The three lowest S levels of four bosons on a centre of charge 4, by Lehmann's method

Four identical spinless bosons of unit mass and charge −1 move around a fixed charge Z = 4. In the continuum and in atomic units, H = Σᵢ(pᵢ²/2 − 4/rᵢ) + Σᵢ<ⱼ 1/rᵢⱼ. The sector S has L = 0 and even parity, with multiplets at E₁ ≤ E₂ ≤ …. Enclose E₁, E₂ and E₃.

Bounds and ranges are rounded outwards (lower ends down, upper ends up), with c and η rounded up. Gaps and the last table's ranges come from the printed numbers.

For a large nuclear charge Z, first-order perturbation theory gives:
order as Z → ∞ | configuration | energy | at Z = 4
1 | 1s⁴ | −(2)Z² + 3.7500Z | −17.00
2 | 1s³2s | −(13/8)Z² + 2.5705Z | −15.72
3 | 1s³3s | −(14/9)Z² + 2.1908Z | −16.13
4 | 1s³4s | −(49/32)Z² + 2.0549Z | −16.28
At Z = 4 these estimates are out of order, so the labels needn't carry over.

Lehmann's method needs a proved count of the S levels below some ρ. Bazley's inequality 1/r₁₂ ≥ P(P r₁₂ P)⁻¹P gives solvable Hamiltonians below H, where P projects on pairs from a set of hydrogenic and compact Slater-type orbitals. All omitted orbitals of each l are lowered to the first of them (marked ≥) and feel no repulsion, so the lowest state that uses one is infinitely degenerate, and caps every bound.
orbitals | states | cap (core + omitted orbitals) | E₁ ≥ | E₂ ≥ | E₃ ≥ | E₄ ≥
no repulsion | – | – | −32 | −26 | −24.889 | −24.5
1s–4s | 35 | S + ≥5s at −18.690 | −20.919 | −18.690 | −18.690 | −18.690
1s–6s + 5 compact | 519 | S + ≥2p, ≥2p at −17.728 | −19.620 | −17.728 | −17.728 | −17.728
1s–8s, 2p + 5 compact | 1204 | S + ≥9s at −17.593 | −19.600 | −17.680 | −17.593 | −17.593
1s–8s, 2p + 9 compact | 2510 | S + ≥9s at −17.512 | −19.459 | −17.596 | −17.512 | −17.512
1s–10s, 2p + 14 compact | 8129 | S + ≥11s at −17.450 | −19.408 | −17.564 | −17.453 | −17.450
1s–12s, 2p + 25 compact | 38126 | S + ≥13s at −17.404 | −19.367 | −17.539 | −17.429 | −17.404
Shells beyond n = 12 weren't tried.

From above, 500 Gaussians exp(−Σ aᵢⱼ rᵢ·rⱼ), projected on S, give E₁ ≤ −19.274379, E₂ ≤ −17.4771 and E₃ ≤ −17.369. E₁ and E₂ are at least 1.7 apart; E₂ and E₃ are at least 0.048 apart; E₃ and E₄ aren't yet separated. So exactly two levels lie below ρ = −17.429, and this method can't improve E₃ from below.

If (H − x)(H − ρ)/(H + c) is negative on a j-dimensional trial space, with H + c > 0, at least j levels lie between x and ρ. For normalized Ritz vectors ψᵢ with values Uᵢ, the inverse is needed only on Rᵢ = (H − Uᵢ)ψᵢ, and only from above (Goerisch). Split H into kinetic and potential energy, T + V. In this sector H ≥ −19.367, so a dilation gives 0.76T + V ≥ −19.367/0.76. Hence H + c ≥ 0.24(T + 4) for c = 26.45 ≥ 0.24 × 4 + 19.367/0.76. Heat kernels then give a matrix η ≥ ⟨Rᵢ,(T + 4)⁻¹Rⱼ⟩. As (ρ + c)/0.24 ≤ 37.6, level i loses about 37.6ηᵢᵢ/(ρ − Uᵢ) while that is well below the spacings. Otherwise a higher vector's loss can drag down the levels beneath it. The proved bounds solve the whole 2×2 problem, in ball arithmetic.
25 Gaussians (2.9 s):
  U₁ = −19.250, ‖R₁‖² = 54.7, η₁₁ = 0.0204, proved E₁ ≥ −24.47
  U₂ = −17.4534, ‖R₂‖² = 49.3, η₂₂ = 0.0208, proved E₂ ≥ −19.65
70 Gaussians (11 s):
  U₁ = −19.2722, ‖R₁‖² = 16.6, η₁₁ = 0.00212, proved E₁ ≥ −19.3160
  U₂ = −17.4748, ‖R₂‖² = 16.9, η₂₂ = 0.00203, proved E₂ ≥ −18.88
200 Gaussians (61 s):
  U₁ = −19.27424, ‖R₁‖² = 5.93, loss ≈ 37.6 × 1.56×10⁻⁴/1.85 = 0.0032, proved E₁ ≥ −19.27741
  U₂ = −17.4770, ‖R₂‖² = 5.55, loss ≈ 37.6 × 1.59×10⁻⁴/0.0480 = 0.12, proved E₂ ≥ −17.600
500 Gaussians (390 s):
  U₁ = −19.274379, ‖R₁‖² = 1.77, loss ≈ 37.6 × 1.25×10⁻⁵/1.85 = 2.5×10⁻⁴, proved E₁ ≥ −19.274633
  U₂ = −17.4771, ‖R₂‖² = 1.71, loss ≈ 37.6 × 1.40×10⁻⁵/0.0481 = 0.011, proved E₂ ≥ −17.4881

Lower bounds with 500 Gaussians, and gaps relative to binding energies of about 1.97 and 0.177:
method | E₁ | E₂
comparison Hamiltonian | −19.367 (4.7%) | −17.539 (35%)
Lehmann without the weight 1/(H + c) | −52.9 (1700%) | −20.24 (1600%)
one vector, ρ = the next comparison level | −19.274646 (0.014%) | −17.4881 (6.2%)
one vector, ρ = the bound just proved for the level above | −19.274640 (0.013%) | −17.4881 (6.2%)
both vectors together | −19.274633 (0.013%) | −17.4881 (6.2%)
For E₁, moving ρ from −17.539 to −17.429 by including the higher vector hardly changes the gap.

The S continuum starts at the lowest S level of three bosons, which a separate calculation puts in [−17.29996, −17.29995]. The best enclosures follow, with each binding energy also written as 0.5/ν². The last two columns are the trial states', and uncertified.
i | Eᵢ | Eᵢ − E₁ | binding | ν | ⟨Σrᵢ⟩ | repulsion
1 | [−19.274633, −19.274379] | 0 | [1.97441, 1.97469] | [0.503194, 0.503230] | 2.13 | 10.44
2 | [−17.4881, −17.4771] | [1.786, 1.798] | [0.177, 0.189] | [1.626, 1.681] | 5.69 | 6.792
3 | [−17.429, −17.369] | [1.845, 1.906] | [0.069, 0.130] | [1.96, 2.70] | 12.3 | 6.277